Casimir inequalities for a spin-(1, ½, ½, 2, 3/2) Heisenberg strip with five sites, one hexagon and one pendant spin per cell

Each cell n ∈ ℤ has spins aₙ, bₙ, cₙ, dₙ and fₙ of lengths 1, ½, ½, 2 and 3/2 (ħ = 1), and

H = Σₙ [aₙ·bₙ + aₙ·dₙ + dₙ·aₙ₊₁ + bₙ·cₙ + bₙ·fₙ + fₙ·bₙ₊₁].

Bound the ground-state energy per cell, e, in exact rationals by adding angular momenta.

Bounds and percentage ranges are rounded outwards (lower ends down, upper ends up), but a fraction's decimal after ≈ is rounded to the nearest. The gap and percentages come from the printed bounds.

Averaged over n, let x = ⟨aₙ·bₙ⟩, y = ⟨aₙ·dₙ + dₙ·aₙ₊₁⟩/2, z = ⟨bₙ·cₙ⟩ and u = ⟨bₙ·fₙ + fₙ·bₙ₊₁⟩/2, so that e = x + 2y + z + 2u. A block here is two groups of spins, with one coupling inside each and one between them. The pairs in a group of total length A add up to [A(A + 1) − Σs(s + 1)]/2, and groups of lengths A ≥ B have a scalar product in [−B(A + 1), AB]. A block's lowest level, averaged over its images under the lattice's symmetries, is a linear inequality on the means, and a linear program combines these.

Single bonds give x ≥ −1, y ≥ −3, z ≥ −3/4 and u ≥ −5/4, so e ≥ −1 − 6 − 3/4 − 5/2 = −41/4 = −10.25.

Blocks of three spins:
- b₂·(f₁ + a₂) ≥ −½×(5/2 + 1), so x + u ≥ −7/4 (the last optimum had −9/4).
- a₂·(d₁ + d₂) ≥ −1×(4 + 1), so y ≥ −5/2 (was −3).
- b₁·(c₁ + f₁) ≥ −½×(2 + 1), so z + u ≥ −3/2 (was −2).
Then e = (x + u) + 2y + (z + u) ≥ −7/4 − 5 − 3/2 = −33/4 = −8.25. An optimal point is x = −3/4, y = −5/2, z = −1/2, u = −1.

Blocks of four spins:
- a₂·(d₁ + b₂ + d₂) ≥ −1×(9/2 + 1), so x + 2y ≥ −11/2 (was −23/4).
- b₂·(f₁ + c₂ + f₂) ≥ −½×(7/2 + 1), so z + 2u ≥ −9/4 (was −5/2).
Then e = (x + 2y) + (z + 2u) ≥ −11/2 − 9/4 = −31/4 = −7.75. An optimal point is x = −1/2, y = −5/2, z = −3/4, u = −3/4. Such blocks of five or six gain nothing in x, y, z and u alone.

All two-group blocks of up to six among seven consecutive spins (ordered a₁, b₁, c₁, d₁, f₁, a₂, …), with 21 unknowns, stay at −31/4.

From above, take products of blocks in which two groups at full length are coupled to their least total spin. The projection theorem gives the moments, and a bond between blocks has their product. Periods of 1 and 2 cells were searched.
- Single spins, repeated every cell: point a₁, c₁, f₁ up and b₁, d₁ down. Then x = −1/2, y = −2, z = −1/4 and u = −3/4, so e ≤ −25/4 = −6.25.
- Pairs: nothing lower was found.
- Up to five spins, repeated every two cells: couple f₁ + a₂ + c₂ + f₂ (spin 9/2) with b₂ to total spin 4, pointing down, so that, for example, ⟨a₂·b₂⟩ = −11/18, ⟨b₂·c₂⟩ = −11/36, ⟨f₁·b₂⟩ = −11/12, ⟨aᶻ₂⟩ = −44/45, ⟨cᶻ₂⟩ = −22/45, ⟨fᶻ₁⟩ = −22/15 and ⟨bᶻ₂⟩ = 2/5; couple d₂ + b₃ + d₃ (spin 9/2) with a₃ to total spin 7/2, pointing up, so that, for example, ⟨a₃·b₃⟩ = −11/18, ⟨d₂·a₃⟩ = −22/9, ⟨bᶻ₃⟩ = 77/162, ⟨dᶻ₂⟩ = 154/81 and ⟨aᶻ₃⟩ = −7/9; point c₁ down. Then x = −11/18, y = (−2×6776/3645 − 2×22/9)/4 = −7843/3645, z = (−77/324 − 11/36)/2 = −22/81 and u = (−2×11/12 − 2×847/1215)/4 = −7843/9720, so e ≤ −99143/14580 ≈ −6.7999.

Numerically, locally translation-invariant density matrices on 7 spins certify e ≥ −7.691 (2 s for the best cluster tried), and a matrix-product state of bond dimension 32 certifies e ≤ −7.507 (1 s). The gap between the rational bounds −31/4 and −99143/14580 is 0.950, about 13% of |e| ≈ 7.507. By the numerical bounds, the rational lower bound's own error is 6 to 26% of that gap.

The matrix-product state has x = −0.476, y = −2.426, z = −0.321 and u = −0.929 (uncertified). Its excess over −31/4, which includes its own error, is the sum of each inequality's slack times its multiplier:

inequality | slack | multiplier | product
x + 2y ≥ −11/2 | 0.172 | 1 | 0.172
z + 2u ≥ −9/4 | 0.071 | 1 | 0.071

These products, from the rounded means, add up to 0.243.

With coupling J on the u bonds, e = x + 2y + z + 2Ju. Other blocks then matter too:
- b₂·(f₁ + f₂) ≥ −½×(3 + 1), so u ≥ −1.

J | optimal x, y, z, u | e ≥
0 to 1 | −1/2, −5/2, −3/4, −3/4 | −25/4 − (3/2)J
1 to 4 | −1/2, −5/2, −1/4, −1 | −23/4 − 2J